Lehmann's bounds on two ³Σ⁺ levels of He₃⁴⁺ beside a charge −1/2 (line, R = 1.25 bohr)

Two electrons move in the continuum around fixed point charges: He(1), He(2), X and He(3) lie on a line in that order, with spacing R, where R = 1.25. In atomic units Ĥ = h₁ + h₂ + 1/r₁₂, with h = −∇²/2 − 2/r_He(1) − 2/r_He(2) + (1/2)/r_X − 2/r_He(3). Energies omit the Coulomb energy among the centres, −2·1/1.25 + 4/1.25 − 1/2.5 + 4/2.5 + 4/3.75 ≈ 3.867. The point group is C∞v, of whose rotations about the z axis only multiples of 45° are used to sort the states. In the sector ³Σ⁺ (totally symmetric), the levels are E₀ ≤ E₁ ≤ …, with each multiplet counted once. Enclose the lowest few together.

Energy bounds are rounded outwards (lower ones and ρ down, upper ones up), and certified gaps are rounded up. The height above E₀ and its percentage come from the printed bounds.

The states of h below −0.725 are counted by the eigenvalues above 1 of its Birman–Schwinger kernel. Expanding that in 2024 Sturmians, with a bound on the rest, shows that eigenvalue number 29 is at most 0.995, so there are only 28: 10×σ + 5×π + 3×δ + φ. Gaussian orbitals |i⟩ approximate those, and 2×π + 3×σ more allow for correlation. Bounds on their residuals prove h ≥ Σ eᵢ|i⟩⟨i| − 0.725(1 − P), where P projects on all 35. These are the main ones used below, with their radius about the centre of |charge|, their mean inverse distance from each kind of centre (which shows where they sit) and their e:

orbital | √⟨r²⟩ | ⟨1/r_He(1)⟩ | ⟨1/r_He(2)⟩ | ⟨1/r_X⟩ | ⟨1/r_He(3)⟩ | e
1σ | 1.38 | 1.48 | 1.56 | 0.58 | 0.33 | −4.374
2σ | 1.61 | 1.43 | 1.34 | 0.65 | 0.44 | −3.184
3σ | 2.13 | 0.36 | 0.50 | 0.77 | 1.89 | −2.932
4σ | 2.4 | 0.52 | 0.63 | 0.49 | 0.41 | −1.730
5σ | 2.9 | 0.58 | 0.48 | 0.46 | 0.44 | −1.360
6σ | 2.9 | 0.51 | 0.52 | 0.52 | 0.38 | −1.316
7σ | 3.7 | 0.28 | 0.34 | 0.37 | 0.51 | −1.185

Without repulsion a configuration has its bare energy, the sum of its e. A state with an electron outside P is only known to lie above −4.374 − 0.725 = −5.099, a ceiling on every bound from these orbitals. Bazley's projection restores part of the repulsion: by Cauchy–Schwarz, 1/r₁₂ is at least the operator that is (Q r₁₂ Q)⁻¹ on a set Q of configurations and 0 elsewhere, so that replacement lowers every level.

Alone in Q, a configuration is lifted by 1/⟨r₁₂⟩, which is less than its true ⟨1/r₁₂⟩, while the others stay at their bare energies. The lowest few are:

sector | configuration | bare | ⟨r₁₂⟩ | bare + 1/⟨r₁₂⟩ | ⟨1/r₁₂⟩
³Σ⁺ | 1σ 2σ | −4.374 − 3.184 = −7.558 | 1.683 | −6.96 | 0.696
³Σ⁺ | 1σ 3σ | −4.374 − 2.932 = −7.306 | 3.070 | −6.98 | 0.366
³Σ⁺ | 2σ 3σ | −3.184 − 2.932 = −6.116 | 3.254 | −5.81 | 0.344
³Σ⁺ | 1σ 4σ | −4.374 − 1.730 = −6.104 | 2.385 | −5.68 | 0.487
³Σ⁺ | 1σ 5σ | −4.374 − 1.360 = −5.734 | 2.753 | −5.37 | 0.434
³Σ⁺ | 1σ 6σ | −4.374 − 1.316 = −5.690 | 2.716 | −5.32 | 0.469
³Σ⁺ | 1σ 7σ | −4.374 − 1.185 = −5.559 | 4.153 | −5.32 | 0.292

That projection supplies a ρ ≤ Eₙ. Take the lowest n Ritz functions ψ of K correlated Gaussians, with upper bounds λ and residuals r = (Ĥ − λ)ψ. If their matrix of (Ĥ − x)(Ĥ − ρ) has k negative eigenvalues, then at least k levels lie between x and ρ, so Eₙ₋ₖ > x. That is Lehmann's bound. Even with half its kinetic energy, h is certified to stay above −7.2. So with T the electrons' kinetic energy and any s > 0, Ĥ + c ≥ (T + s)/2 for c = 14.4 + s/2. Dividing the product by Ĥ + c gives a weighted bound, in which (ρ + c)μ takes the place of ‖r‖² when x is near λ, for a certified μ ≥ 2⟨r|(T + s)⁻¹|r⟩. For comparison, "one by one" estimates the gap from applying that to single functions from the top down, each taking as its ρ the better of the result for the level above and Bazley's bound on it.

³Σ⁺ has 13·12/2 (σ⊗σ) + 7·6/2 (π⊗π) + 3·2/2 (δ⊗δ) = 102 configurations. With Q made from the lowest orbitals:

orbitals | size of Q | E₀ ≥ | E₁ ≥ | E₂ ≥
2 | 1 | −7.306 | −6.964 | −6.116
3 | 3 | −7.033 | −6.872 | −6.104
8 | 7 | −7.031 | −6.865 | −5.793
12 | 16 | −7.028 | −6.855 | −5.786
18 | 34 | −7.027 | −6.852 | −5.785
28 | 58 | −7.026 | −6.849 | −5.783
31 | 73 | −7.025 | −6.843 | −5.781
35 | 102 | −7.023 | −6.823 | −5.779

Take n = 2, ρ = −5.779, s = 5 and c = 16.9. In brackets is each Ritz value's gap to its weighted lower bound, with both rounded outwards:

K | λ₀ | λ₁ | seconds
8 | −6.829 (2.203) | −6.637 (1.787) | 0.1
16 | −6.947 (0.614) | −6.709 (0.808) | 0.2
32 | −6.975 (0.138) | −6.747 (0.179) | 0.5
64 | −6.981 (0.026) | −6.753 (0.026) | 1.6
128 | −6.9823 (0.0027) | −6.7546 (0.0034) | 5.9
256 | −6.98244 (0.00027) | −6.75480 (0.00036) | 26

At K = 256, the certified gaps compare with the estimates from the matrix's diagonal alone:

level | ‖r‖²/(ρ − λ) | unweighted gap | μ(ρ + c)/(ρ − λ) | weighted gap | one by one
E₀ | 0.309/1.20344 ≈ 0.26 | 0.27 | 2.85×10⁻⁵·11.121/1.20344 ≈ 0.00026 | 0.00027 | 0.0013
E₁ | 0.248/0.97580 ≈ 0.25 | 0.25 | 3.13×10⁻⁵·11.121/0.97580 ≈ 0.00036 | 0.00036 | 0.00036

level | leading configurations (uncertified) | best enclosure | height above E₀
E₀ | 1σ 3σ 68%, 1σ 2σ 31% | [−6.98271, −6.98244] | —
E₁ | 1σ 2σ 68%, 1σ 3σ 31% | [−6.75516, −6.75480] | [0.22728, 0.22791] (±0.14%)